The Hartree–Fock weight in ICl₂⁻, from energy moments

ICl₂⁻ is linear, in the order Cl–I–Cl along z. It has Cl–I = 2.63 Å. Ĥ is the Coulomb Hamiltonian of 10 electrons (50 more are frozen) in 8 orbitals: 3πg⁴ 8σg² 4πu⁴ of Hartree–Fock (RHF) in def2-TZVP (whose core potential replaces a further 28 electrons, not counted in the labels), and the span of their 3 most occupied MP2 natural virtuals. Its rounded integrals define a finite-basis problem, not the continuum one. Energies are in mEh, with totals counted from E(RHF) = −1215.777 Eh. The Fock levels are 3πg −268, 8σg −225, 4πu −208, 7σu 253 and 4πg 648. Percentages are uncertified weights of vectors in excitations i → a of the RHF determinant (only the largest are listed).

ψ is the lowest of 178 ¹Ag states (in D₂h), with energy E₀. Bound w = |⟨Φ|ψ⟩|², for the RHF determinant Φ, from its Lanczos coefficients a_k (diagonal) and b_k, which encode its energy moments, and a sharp floor under the second level. Bounds are rounded outwards. Widths are taken from the printed bounds; other table entries, intermediate steps and diagnostics use unrounded values.

As exceptions, (V/D)², the share of the variance and the share of the slack come from the printed numbers.

The second ¹Ag level (93% 4πu² → 7σu²), rounded down, is β = 403. A verified Cholesky factorization of Ĥ − β plus a rank-one term proves that only ψ lies below it (this step needs the whole matrix, and is not timed below). So w is Φ's whole weight below 403. These are the heaviest excitations in ψ, each with the norm V and mean energy D of its part of ĤΦ, and the first-order weight (V/D)² (all uncertified):
excitation | coupling V | energy D | (V/D)² | weight in ψ
8σg² → 7σu² | 74 | 612 | 0.015 | 0.012
8σg 4πu → 7σu 4πg | 86 | 1004 | 0.0073 | 0.0057
3πg² → 4πg² | 69 | 1504 | 0.0021 | 0.0020
4πu² → 7σu² | 19 | 456 | 0.0017 | 0.0012
4πu² → 4πg² | 50 | 1378 | 0.0013 | 0.00089

Their V² make up 96% of the variance, b₁² = 146.04². With a₁ = 0, Cantelli's inequality gives w ≥ 403²/(403² + 146.04²) ≈ 0.883. Next, a₂ = 1170.99, so the Ritz values are 585.495 ∓ √(585.495² + 146.04²) = −17.94 and 1188.93. As E₀ is below the first, averaging (Ĥ − 1188.93)² in Φ gives w ≤ (146.04² + 1188.93²)/1206.87² ≈ 0.986 (Gauss). For the other side, the pivots of the Lanczos matrix minus β start from d₁ = −403, with d₂ = 1170.99 − 403 + 146.04²/403 = 820.9. Closing the chain with a* = β + b₂²/d₂ = 403 + 432.51²/820.9 = 630.9 makes β an eigenvalue, with the levels −23.5, 403 and 1422.3 (Gauss–Radau) and the lowest eigenvector (1, −0.1607, 0.1062). No spectrum with these moments has less weight below β (Chebyshev–Markov–Stieltjes), so w ≥ 1/(1 + 0.1607² + 0.1062²) ≈ 0.964.

Repeating this for 7 steps (0.3 ms to find a_k and b_k), the lowest levels also enclose E₀ (Lehmann, Ritz). The last column uses the uncertified w = 0.97782:
k | a_k | b_k | d_k | a* | E₀ ≥ | E₀ ≤ | w ≥ | w ≤ | width/(1 − w)
1 | 0 | 146 | −403 | 350 | −53.0 | 0 | 0.883 | 1 | 5.3
2 | 1171 | 433 | 821 | 631 | −23.5 | −17.9 | 0.964 | 0.986 | 0.99
3 | 1528 | 756 | 897 | 1040 | −21.2 | −19.9 | 0.9738 | 0.9804 | 0.30
4 | 2199 | 874 | 1160 | 1062 | −20.67 | −20.38 | 0.9766 | 0.9786 | 0.090
5 | 2468 | 1076 | 1407 | 1226 | −20.548 | −20.472 | 0.97749 | 0.97808 | 0.027
6 | 2449 | 975 | 1223 | 1180 | −20.519 | −20.499 | 0.97772 | 0.97790 | 0.0081
7 | 2381 | 753 | 1200 | 875 | −20.5098 | −20.5062 | 0.977806 | 0.977844 | 0.0017

At k = 3, 61% of the slack is in the lower bound, whose spectrum puts 0.013 at 403. The true second level has no weight, and the heaviest excited levels have 0.0072 at 589 (88% 8σg² → 7σu²), 0.0020 at 728 (90% 3πg → 4πg) and 0.0062 at 985 (83% 8σg 4πu → 7σu 4πg), uncertified. Lowering β to 191 or 64 would leave w ≥ 0.959 or 0.883. Knowing E₀ = −20.51 would give Eckart's w ≥ 403/423.51 ≈ 0.951, and Gordon's w ≤ 1/(1 + (20.51/146.04)²) ≈ 0.981, and then [0.9751, 0.9784] at k = 2, [0.97722, 0.97795] at k = 3 and [0.97769, 0.97786] at k = 4.